18 + 5 + 1 unequal charges on the sphere S² with the Riesz repulsion 1/r²

24 classical particles lie on the unit sphere in ℝ³: 18 of kind A with charge q = 1, 5 of kind B with charge q = 2 and 1 of kind C with charge q = 3. A pair at chord distance r has the energy qq′ times 1/r². Enclose the lowest total energy E₀.

Bounds are rounded outwards (lower ones down, upper ones up). Unless stated otherwise, gaps come from the printed bounds.

With t = x·y = 1 − r²/2, two unit charges have f(t) = 1/(2 − 2t). The zonal polynomials of S² are P₁ = t, P₂ = (3t² − 1)/2, P₃ = (5t³ − 3t)/2, P₄ = (35t⁴ − 30t² + 3)/8, … By the addition theorem, Σ_ij z_i z_j P_k(t_ij) ≥ 0 for any weights z.

First take z = q. Then any h = Σ c_k P_k ≤ f with c₁, c₂, … ≥ 0 gives E₀ ≥ [961c₀ − 47h(1)]/2, as Σq = 31 and Σq² = 47. That is the Delsarte–Yudin problem for M = 961/47 ≈ 20.447 equal particles. If their low multipoles vanished, a particle's partners would have Σ t^j = M⟨t^j⟩ − 1, with the uniform average ⟨t^j⟩, that is −1, 5.8156, −1, 3.0894, −1, 1.921, … The best h of degree m touches f at the nodes t of their Gauss or Radau rule, with weights w, and proves 23.5 Σ w f. The table skips some m, and uses the unrounded t and w.
m | t (w) | f(t) | lower bound
1 | −0.051 (19.45) | 0.4755 | 217
2 | −1 (4.82), 0.261 (14.63) | 0.2500, 0.6766 | 260.9
3 | −0.605 (9.56), 0.484 (9.89) | 0.3115, 0.9685 | 295.0
4 | −1 (2.09), −0.345 (9.7), 0.579 (7.66) | 0.2500, 0.3717, 1.188 | 310.8
5 | −0.799 (5.06), −0.102 (8.29), 0.640 (6.09) | 0.2779, 0.4535, 1.388 | 320.1
7 | −0.965 (1.43), −0.619 (5.45), 0.022 (7.11), 0.662 (5.44) | 0.2545, 0.3088, 0.5111, 1.480 | 322.98

A single h touches f at the same t for all pairs, whatever their charges. Instead give pairs of the kinds a and b their own h_ab = c_ab + Σ G_k[a, b] P_k ≤ f. If the matrices G_k are positive semidefinite, each multipole term T_k = ½ Σ_ij q_i q_j G_k[a_i, a_j] P_k(t_ij) is nonnegative, and E is a constant plus Σ_pairs qq′(f − h_ab) + Σ T_k. A certificate of degree 3, checked in interval arithmetic, is
h_AA = 0.7475 + 0.996 P₁ + 0.686 P₂ + 0.375 P₃
h_AB = 0.7387 + 0.924 P₁ + 0.602 P₂ + 0.289 P₃
h_AC = 0.7269 + 0.865 P₁ + 0.533 P₂ + 0.231 P₃
h_BB = 0.7248 + 0.858 P₁ + 0.529 P₂ + 0.225 P₃
h_BC = 0.7107 + 0.803 P₁ + 0.468 P₂ + 0.179 P₃
The lone C has no pair of its own, and G_k[C, C] = 0.752, 0.415, 0.143. The G_k pass an exact positivity test, with determinants 3.3×10⁻⁷, 3.8×10⁻⁷, 2.4×10⁻⁷. The constant is qq′c_ab for each pair, less ½q² Σ_k G_k[a, a] for each particle:
E₀ ≥ 153 × 0.7475 + 180 × 0.7387 + 54 × 0.7269 + 40 × 0.7248 + 30 × 0.7107 − 9 × 2.057 − 10 × 1.612 − 4.5 × 1.31 = 296.3711.

Semidefinite programs give the best certificates. The middle columns are the dual optimum's nearest shell with at least 0.05 partners, as t (partners), and are uncertified.
degree | A around A | A around B | A around C | B around B | B around C | lower bound | seconds
1 | −0.018 (17) | −0.051 (18) | −0.084 (18) | −0.085 (4) | −0.12 (5) | 217 | 0.1
2 | 0.307 (12.24) | 0.261 (14.31) | 0.215 (14.68) | 0.212 (2.76) | 0.162 (3.17) | 261.4 | 0.1
3 | 0.54 (8.73) | 0.482 (8.75) | 0.425 (9.84) | 0.419 (2.41) | 0.356 (2.28) | 296.5 | 0.2
5 | 0.713 (5.29) | 0.638 (4.77) | 0.557 (7.4) | 0.55 (2.21) | 0.454 (1.1) | 324.46 | 0.3
8 | 0.757 (3.25) | 0.676 (5.97) | 0.619 (6.86) | 0.563 (0.54) | −0.075 (3.36) | 330.687 | 0.6
13 | 0.757 (3.09) | 0.68 (6.25) | 0.619 (6.8) | 0.577 (0.11) | −0.042 (3.51) | 330.874 | 1.0
22 | 0.757 (3.11) | 0.681 (6.16) | 0.619 (6.82) | 0.575 (0.17) | −0.05 (3.47) | 330.885 | 2.2

The best of 800 numerical descents (point group C1) has its nearest pairs in these ranges (up to four in a row).
pairs | t (partners) | energy of all such pairs
A around A | 0.79 to 0.46 (4.11), 0.33 to 0.16 (4.22), −0.01 to −0.25 (1.89), −0.31 to −0.78 (4.67) | 124.9562
A around B | 0.7 to 0.64 (4), 0.29 to 0.01 (5.2), −0.17 to −0.32 (2.4), −0.45 to −0.63 (3.4) | 122.3059
A around C | 0.64 to 0.57 (7), 0.13 to 0.07 (5), −0.33 to −0.41 (3), −0.52 (1) | 41.6195
B around B | 0.58 (2), 0.003 to −0.03 (0.8), −0.31 (0.4), −0.52 (0.4) | 31.7748
B around C | −0.02 to −0.05 (2), −0.56 (1), −0.78 (1), −0.93 (1) | 10.9689
So 330.885 ≤ E₀ ≤ 331.626. Relative to the upper bound, the gap is 2.6% with a single h of degree 7, and with matrices 35% at degree 1, 21% at 2, 11% at 3, 2.2% at 5, 0.28% at 8, 0.23% at 13 and 0.22% at 22.

From unrounded values, the last gap comes from f − h on AA pairs (29%), T₇ (16%), T₂ (8%), T₁ (7%) and other terms, each no larger (40% in all). In the degree-22 certificate, the top eigenvectors of G₁, G₂, …, times the charges, weight a C 2.37, 2.04, 1.65, 1.22, 0.73, 0.15, −0.57, −1.76 times as much as an A, against the charge ratio 3.